Lowest level of a decomino with attractive walls

· A · · ·
· B · · ·
· C D E ·
F G H I J

In the union of these 10 unit squares, a particle has the energy ∫|∇ψ|² + ∮αψ², so that ∂ψ/∂n + αψ = 0 on the boundary. Here α = −1 on every wall. Bound the lowest eigenvalue λ, in the continuum. Also bound s = ∫ψ² over the walls with α = −1, for the normalized ground state.

Bounds are rounded outwards (lower ones down, upper ones up). Gaps and the bounds on s come from the printed numbers.

A constant ψ gives λ ≤ (−1×18)/10 = −9/5. Along a straight run of squares, the energy per unit probability is at least the lowest level of an interval with the same length and end coefficients.

direction | runs | length | α at the ends | level ≥
along x | A, B | 1 | −1, −1 | −2.3821
along x | CDE | 3 | −1, −1 | −1.1691
along x | FGHIJ | 5 | −1, −1 | −1.0257
along y | ABCG | 4 | −1, −1 | −1.0665
along y | DH, EI | 2 | −1, −1 | −1.4393
along y | F, J | 1 | −1, −1 | −2.3821

No square's two runs are cheaper than A's, so slicing gives λ ≥ −3.4486.

From above, try a piecewise bilinear ψ with these corner values:

 · 17 17  ·  ·  ·
 ·  6  6  ·  ·  ·
 ·  2  1  0  0  ·
 2  1  0  0  0  1
 2  1  0  0  0  1

Summed over A to J, ∫|∇ψ|² = (726 + 124 + 12 + 4 + 0 + 6 + 6 + 0 + 0 + 6)/6 = 442/3 and ∫ψ² = (5124 + 568 + 42 + 4 + 0 + 84 + 12 + 0 + 0 + 12)/36 = 2923/18. The integral of ψ² is 1856/3 where α = −1. So λ ≤ −8484/2923 ≤ −2.902.

Hersch's method gives each shared edge its own number p, and adds p∫ψ² over that edge to the energy on one side and −p∫ψ² on the other, which changes nothing in total. Each square then separates into intervals with these Robin coefficients at their ends (α at walls), and λ is at least the lowest square's level. The table gives each interval's two coefficients and its ground state, with rounded constants and coordinates measured within the square, and adds up the exact levels, each rounded down.

square | x ends: ground state | y ends: ground state | level ≥
A | (−1, −1): cosh(1.54x − 0.77) | (1.05, −1): sinh(0.992y + 1.8) | −2.3821 − 0.9846 = −3.3667
B | (−1, −1): cosh(1.54x − 0.77) | (1.54, −1.05): sinh(0.988y + 0.76) | −2.3821 − 0.9770 = −3.3591
C | (−1, 1.46): sinh(0.935(1−x) + 0.76) | (0.89, −1.54): cosh(1.58y + 0.64) | −0.8733 − 2.4871 = −3.3604
D | (−1.46, 0.72): cosh(1.51(1−x) + 0.52) | (0.82, −1): cosh(1.03y + 1.1) | −2.2840 − 1.0595 = −3.3435
E | (−0.72, −1): cosh(1.43x − 0.56) | (0.19, −1): cosh(1.15y + 0.17) | −2.0331 − 1.3311 = −3.3642
F | (−1, 1.05): sinh(0.992(1−x) + 1.8) | (−1, −1): cosh(1.54y − 0.77) | −0.9846 − 2.3821 = −3.3667
G | (−1.05, 0.99): cosh(1.06(1−x) + 1.7) | (−1, −0.89): cosh(1.49(1−y) − 0.69) | −1.1204 − 2.2346 = −3.3550
H | (−0.99, 0.38): cosh(1.10(1−x) + 0.36) | (−1, −0.82): cosh(1.47(1−y) − 0.63) | −1.2154 − 2.1480 = −3.3634
I | (−0.38, −1.05): cosh(1.34x − 0.29) | (−1, −0.19): cosh(1.25(1−y) − 0.15) | −1.8017 − 1.5641 = −3.3658
J | (1.05, −1): sinh(0.992x + 1.8) | (−1, −1): cosh(1.54y − 0.77) | −0.9846 − 2.3821 = −3.3667

Hence λ ≥ −3.3667, set by A, F and J. Subdividing tightens this. Each row below uses the optimal p on its grid for the lower bound, and Rayleigh–Ritz with piecewise biquadratic functions for the upper one. Graded parts grow as 1:3:5:… from both ends.

parts per side | numbers p | functions | lower | upper | gap/(−upper) | time
1 | 11 | 59 | −3.3658 | −3.3586 | 0.21% | 9 ms
2 equal | 62 | 197 | −3.3633 | −3.3608 | 0.074% | 20 ms
4 graded | 284 | 713 | −3.36199 | −3.36136 | 0.019% | 40 ms
8 graded | 1208 | 2705 | −3.36163 | −3.36146 | 0.0051% | 0.1 s
16 graded | 4976 | 10529 | −3.361517 | −3.361476 | 0.0012% | 0.6 s

If α = −1 is changed to β, the old ground state shows that the new level is at most −3.361476 + (β + 1)s.

β | lower | upper | hence
−1.5 | −6.1671 | −6.1669 | s ≤ 5.62
−1.1 | −3.8632 | −3.8631 | s ≤ 5.02
−0.9 | −2.8886 | −2.8884 | s ≥ 4.72
−0.5 | −1.2803 | −1.2801 | s ≥ 4.16

The best biquadratic trial state has s = 4.87, with 41.9% along the top of A, 28.7% along the left of ABC, 28.2% along the right of AB, 0.5% along the left of F and 0.7% along the other six.